Interstitial ordering on the hexagonal lattice of chains, with a hard core and V₅

The infinite hexagonal lattice of chains consists of the integer points (x, y, z), with metric R² = 3x² + 3xy + 3y² + 2z². Each site has an occupation n = 0 or 1, and H = Σ V nᵢnⱼ, counting each pair once, with couplings labelled by symmetry class. No two particles may form a pair of class 1, 2, 3 or 4. The particles model guest atoms in the octahedral holes of an hcp metal, ignoring any lower symmetry of the host.

class | R² | example | pairs per site
1 | 2 | (0,0,0) to (0,0,1) | 1
2 | 3 | (0,0,0) to (1,0,0) | 3
3 | 5 | (0,0,0) to (1,0,1) | 6
4 | 8 | (0,0,0) to (0,0,2) | 1
5 | 9 | (0,0,0) to (1,1,0) | 3

Bound the least energy per site E₀ at each filling θ from 0 to close packing, for V₅ = 1.

With spatial averages θ = ⟨n⟩ and P = ⟨nᵢnⱼ⟩, the energy per site is E = 3V₅P₅. An inequality that holds in every state of a small cluster can be averaged over all the cluster's symmetry images. That makes it a linear constraint on these moments in any configuration, periodic or not. Below, a, b, c, … are the values on a cluster's sites, in order, and brackets give the classes of their pairs. Coexisting domains of two structures attain the chord between their points (θ, E). Kanamori's method proves a chord to be E₀ by writing E minus the chord as a sum of nonnegative terms.

For V₅ = 1, E = 3P₅. A search of periodic cells suggests these structures, with moments (θ, P₅):
I: the empty lattice; (0, 0); E = 0
II: particles only at (0,0,0), with periods (0,1,2), (0,−1,2), (2,0,0) (8-site cell); (1/8, 0); E = 0
III: particles only where 3x − y + 2z ≡ 0 mod 7 (7-site cell); (1/7, 1/21); E = 1/7
IV: particles only where 2x − 2y − z ≡ 0 mod 6 (6-site cell); (1/6, 1/6); E = 1/2

Chord I–II is exact, as E = 3P₅ ≥ 0.
On the 18-site cluster a (0,0,0), b (1,0,0), c (2,0,0), d (0,1,0), e (1,1,0), f (1,−1,1), g (2,−1,1), k (0,0,1), l (1,0,1), m (2,0,1), o (0,1,1), p (1,1,1), r (0,2,1), s (0,0,2), t (1,0,2), u (2,0,2), v (0,1,2), w (1,1,2), add these lines, whose means follow the arrows:
  f + g − (a + c + d + e + k + m + s + u + v + w) − 2(l + o + p + r) → −16θ
  2lr + ae + cd + kp + mo + sw + uv − (fm + gk) → 6P₅
  av + cw + ds + eu − (bv + bw + dt + et) → 0, in a further class 6, with R² = 11
  ap + co + ou + ps − (ag + cf + fu + gs) → 0, in a further class 6′, with R² = 11
  kr + mr − (fp + go) → 0, in a further class 7, with R² = 12
  ar + cr + rs + ru − (dg + ef + fw + gv) → 0, in a further class 8, with R² = 14
Over 164 allowed states the least sum is −2, so L₁ = 1 − 8θ + 3P₅ ≥ 0.
Chord II–III is exact, as E − (8θ − 1) = L₁ ≥ 0.
On the 24-site cluster a (1,0,−1), b (0,1,−1), c (1,1,−1), d (0,0,0), e (1,0,0), f (2,0,0), g (0,1,0), k (1,1,0), l (0,2,0), m (0,0,1), o (1,0,1), p (2,0,1), r (0,1,1), s (1,1,1), t (0,2,1), u (0,0,2), v (1,0,2), w (2,0,2), β (0,1,2), γ (1,1,2), ζ (0,2,2), η (1,0,3), κ (0,1,3), ξ (1,1,3), add:
  −(a + b + c + d + f + l + u + w + ζ + η + κ + ξ) − 2(m + p + t) − 4(e + g + k + v + β + γ) − 6(o + r + s) → −60θ
  2(ms + ot + pr) + dk + el + fg + uγ + vζ + wβ → 12P₅
Over 724 allowed states the least sum is −8, so L₂ = 2 − 15θ + 3P₅ ≥ 0.
Chord III–IV is exact, as E − (15θ − 2) = L₂ ≥ 0.
On (0,0,0), (1,1,0) [in class 5], L₃ = ⟨b(1−a)⟩ = θ − P₅ ≥ 0.
Also 1/6 − θ = (1/12)L₂ + (1/4)L₃, so IV is close-packed.

So at chemical potential μ the ground state has θ = 1/8 for 0 < μ < 8 and θ = 1/7 for 8 < μ < 15. A linear program at fixed θ also bounds E₀, starting from the range that the one-site moment leaves each term alone (Fréchet's inequalities). The table gives its bound at the θ of II, III and IV as larger clusters are admitted, and the worst gap there, relative to |E| = 1/2 of IV.

θ | 1/8 | 1/7 | 1/6 | gap
each term alone (Fréchet) | 0 | 0 | 0 | 100%
plus L on ≤ 18 sites | 0 | 1/7 | 1/3 | 33%
plus L on ≤ 24 sites | 0 | 1/7 | 1/2 | 0

The searches whose results were kept took 0.3 s, with candidate clusters and inequalities already listed.